Bounds from closed walks for the Hubbard model on a chain with four-rings and five sites per cell at n = 1

Spin-½ electrons move on an infinite one-dimensional lattice with sites A, B, C, D and E in each cell. Each cell's bonds, with the far end's cell offset in brackets, are of four types:
  α: A–E, B–D(1), with t = 1
  β: B–E, A–D(1), with t = 1
  γ: C–D, C–E, with t = 1
  δ: A–D, B–E(1), with t = 2
Coordination numbers are 3 for A and B, 2 for C, and 4 for D and E.

  H = −Σ_bonds t T_ij + Σ_sites U d_i,

with T_ij = Σ_σ (c†_iσ c_jσ + h.c.), n_i = n_i↑ + n_i↓ and d_i = n_i↑ n_i↓. Here U = 8. There is n = 1 electron per site, and e is the ground-state energy per site. What do closed walks prove about e and ⟨d⟩?

Bounds are rounded outwards (lower ones down, upper ones up). Gaps come from the printed bounds, as does the percentage after “at least”, which is rounded down.

The Langer–Mattis bound. The lattice is bipartite, with A, B and C on one side and D and E on the other, so averaging over particle–hole conjugation makes every ⟨n_iσ⟩ = ½. Then b_iσ = (2n_i,−σ − 1)c_iσ has {b, b†} = 1 and ⟨{c, b†}⟩ = 0, so c and b obey Pauli's principle as two orbitals would. Since d = (c†b + b†c)/4 + n_σ/2, H is quadratic in them apart from U/4 per site, and a level ε of the hopping matrix gives the block [[ε, 1], [1, 0]] for each spin. Filling the negative levels gives
  e ≥ 2 − avg √(ε² + 4),
where avg is the mean over that matrix's spectrum. The Fermi sea in a staggered magnetic field ±Δ has ⟨d_i⟩ = ¼ − m_i², m_i being its staggered shift of ⟨n_i↑⟩. With |U|m² ≥ 2Δm − Δ²/|U|,
  e ≤ 2 + Δ²/8 − avg √(ε² + Δ²).

At wave number k the levels solve ε⁵ − (14 + 8 cos k)ε³ + (28 + 36 cos k + 8 cos 2k)ε = 0. Let w count the walks of j steps to each site, weighted by the product of their t. Then Σw², averaged over the start, is M_2j = avg ε^2j.
  From A (and likewise B), by j:
    1: 2 on D; 1 on E, D(1). Σw² = 6.
    2: 6 on A; 4 on B(−1); 3 on C; 2 on A(−1), B, A(1); 1 on C(1). Σw² = 74.
    3: 21 on D; 19 on E; 13 on D(1); 7 on E(1); 6 on E(−1); 4 on D(−1); 2 on D(2). Σw² = 1076.
    4: 74 on A; 65 on B(−1); 46 on B; 40 on C; 35 on A(−1), A(1); 20 on C(1); 16 on B(−2); 10 on C(−1); 9 on B(1); 4 on A(−2), A(2); 2 on C(2). Σw² = 16740.
    5: 290 on E; 288 on D; 210 on D(1); 156 on E(1); 142 on E(−1); 100 on D(−1); 54 on D(2); 24 on E(2); 20 on E(−2); 8 on D(−2); 4 on D(3). Σw² = 269616.
  From C, by j:
    1: 1 on D, E. Σw² = 2.
    2: 3 on B(−1), A; 2 on C; 1 on A(−1), B. Σw² = 24.
    3: 12 on D, E; 4 on E(−1), D(1); 2 on D(−1), E(1). Σw² = 328.
    4: 40 on B(−1), A; 24 on C; 20 on A(−1), B; 10 on B(−2), A(1); 6 on C(−1), C(1); 2 on A(−2), B(1). Σw² = 4856.
    5: 164 on D, E; 86 on E(−1), D(1); 58 on D(−1), E(1); 12 on E(−2), D(2); 4 on D(−2), E(2). Σw² = 75632.
    6: 578 on B(−1), A; 366 on A(−1), B; 328 on C; 242 on B(−2), A(1); 144 on C(−1), C(1); 78 on A(−2), B(1); 28 on B(−3), A(2); 16 on C(−2), C(2); 4 on A(−3), B(2). Σw² = 1216544.
  From D (and likewise E), by j:
    1: 2 on A; 1 on A(−1), B(−1), C. Σw² = 7.
    2: 7 on D; 5 on E; 2 on D(−1), E(−1), D(1). Σw² = 86.
    3: 21 on A; 19 on B(−1); 13 on A(−1); 12 on C; 7 on B; 6 on B(−2); 4 on C(−1), A(1); 2 on A(−2), C(1). Σw² = 1240.
    4: 86 on D; 78 on E; 48 on E(−1); 38 on D(−1), D(1); 20 on E(1); 8 on E(−2); 4 on D(−2), D(2). Σw² = 19168.
    5: 290 on B(−1); 288 on A; 210 on A(−1); 164 on C; 156 on B; 142 on B(−2); 100 on A(1); 86 on C(−1); 58 on C(1); 54 on A(−2); 24 on B(1); 20 on B(−3); 12 on C(−2); 8 on A(2); 4 on A(−3), C(2). Σw² = 307432.
Carried on to j = 6, this gives M_2 = (2 × 6 + 2 + 2 × 7)/5 = 5.6, M_4 = (2 × 74 + 24 + 2 × 86)/5 = 68.8, M_6 = (2 × 1076 + 328 + 2 × 1240)/5 = 992, M_8 = (2 × 16740 + 4856 + 2 × 19168)/5 = 15334.4, M_10 = 245945.6 and M_12 = 4034214.4.

In x = ε², the square root has negative even derivatives and positive odd ones. So Gauss's quadrature overestimates its mean, and Radau's, with an extra node at x = 0, underestimates it.
  One Gauss node, at M_2: e ≥ 2 − √(5.6 + 4) ≥ −1.0984.
  One Radau node, at M_4/M_2 = 86/7 with weight M_2²/M_4 = 98/215, and Δ = 3.5: 2 + 1.53125 − (117/215) × 3.5 − (98/215)√(86/7 + 12.25) gives e ≤ −0.6312.
More nodes are zeros of the orthogonal polynomials P_(j+1) = εP_j − a_j P_(j−1), with a_j = 5.6, 234/35, 1070/273, 21868/4173, 161915/45582, ≈5.6128. Numbers marked ≈ are rounded from exact fractions, which the later steps use. An equation with ≈ has rounded coefficients, and the nodes solve the exact one. Each sum is of weight × square root, and its bound is certified from unrounded values.
  Gauss, to M_6: 39x² − 632x + 856 = 0 at 1.49175 and 14.71338; 0.68928 × 2.34345 + 0.31072 × 4.32590 ≈ 2.95944, so e ≥ −0.9595.
  Radau, to M_8, Δ = 3.4: 321x² − 6884x + 27712 = 0 at 5.37046 and 16.07503; 0.40583 × 3.40000 + 0.36912 × 4.11466 + 0.22505 × 5.25690 ≈ 4.08169, so e ≤ −0.6366.
  Gauss, to M_10: 1278x³ − 31947x² + 183896x − 99640 = 0 at 0.60359, 7.77007 and 16.62399; 0.53447 × 2.14560 + 0.27802 × 3.43075 + 0.18751 × 4.54136 ≈ 2.95213, so e ≥ −0.9522.
  Radau, to M_12, Δ = 3.4: x³ − 30.61x² + 264.26x − 562.52 ≈ 0 at 3.17551, 10.39687 and 17.03805; 0.34958 × 3.40000 + 0.30349 × 3.83869 + 0.19195 × 4.68582 + 0.15498 × 5.34771 ≈ 4.08181, so e ≤ −0.6368.
Walks of 16 steps give −0.9516 ≤ e ≤ −0.6368, and of 24 or 32 steps give −0.9515 ≤ e ≤ −0.6368, in <0.1 s. By Radau's rule the lower formula is at most −0.9514.

Anderson's bound instead spreads one cell of H − μN over equivalent terms of an operator h on the sites A0 B0 A1 C1 D1 E1, numbered from 1, and takes its lowest level over all particle numbers. Sites are named by position, so B1 is site B of cell 1. The best weights, at μ = 4, round to
  h = −1.24 T_25 − 0.76 T_36 − 2 T_15 − 1.46 T_45 − 0.54 T_46 − 0.53 T_26 − 3.47 T_35 + 2.11 d_1 + 2.67 d_2 + 11.22 d_3 + 8 d_4 + 15.87 d_5 + 0.13 d_6 − 1.06 n_1 − 1.33 n_2 − 5.61 n_3 − 4 n_4 − 7.94 n_5 − 0.06 n_6.
With 0, 1, 2, … electrons the lowest levels are about 0.00, −11.05, −18.06, −21.74, −23.16, −24.31, −24.671, −24.30, −23.16, −21.73, −18.05, −11.05, 0.00. The proved minimum gives e ≥ [−24.6715 + 4 × 5]/5 = −0.9343.
Below, U varies, and the best bounds' gap is relative to |upper bound|.
U | Langer–Mattis | cluster | upper bound | gap
2 | −1.5175 | −1.6532 | −1.3932 | 8.9%
4 | −1.2783 | −1.3544 | −1.0404 | 23%
8 | −0.9515 | −0.9343 | −0.6368 | 47%
16 | −0.6044 | −0.5299 | −0.3411 | 55%
32 | −0.3349 | −0.2724 | −0.1738 | 57%
The cluster is better at U = 8, 16 and 32. At large U the two formulas tend to −11.2/|U| and −5.6/|U|.

At U = 8, a matrix-product state of bond dimension 100 improves the upper bound to −0.7917, so at least 49% of the gap between the two 32-step bounds lies on the upper side. Thus −0.9343 ≤ e ≤ −0.7917. The lower bound comes from the cluster, as worked above. Since e is concave in U with slope ⟨d⟩, the chord to U = 16 gives ⟨d⟩ ≥ (−0.5299 + 0.7917)/8 ≥ 0.032, and that to U = 2 gives ⟨d⟩ ≤ (−0.7917 + 1.5175)/6 ≤ 0.121. Uncertified, the lower formula's slope is 0.064, and the best trial state has 0.067.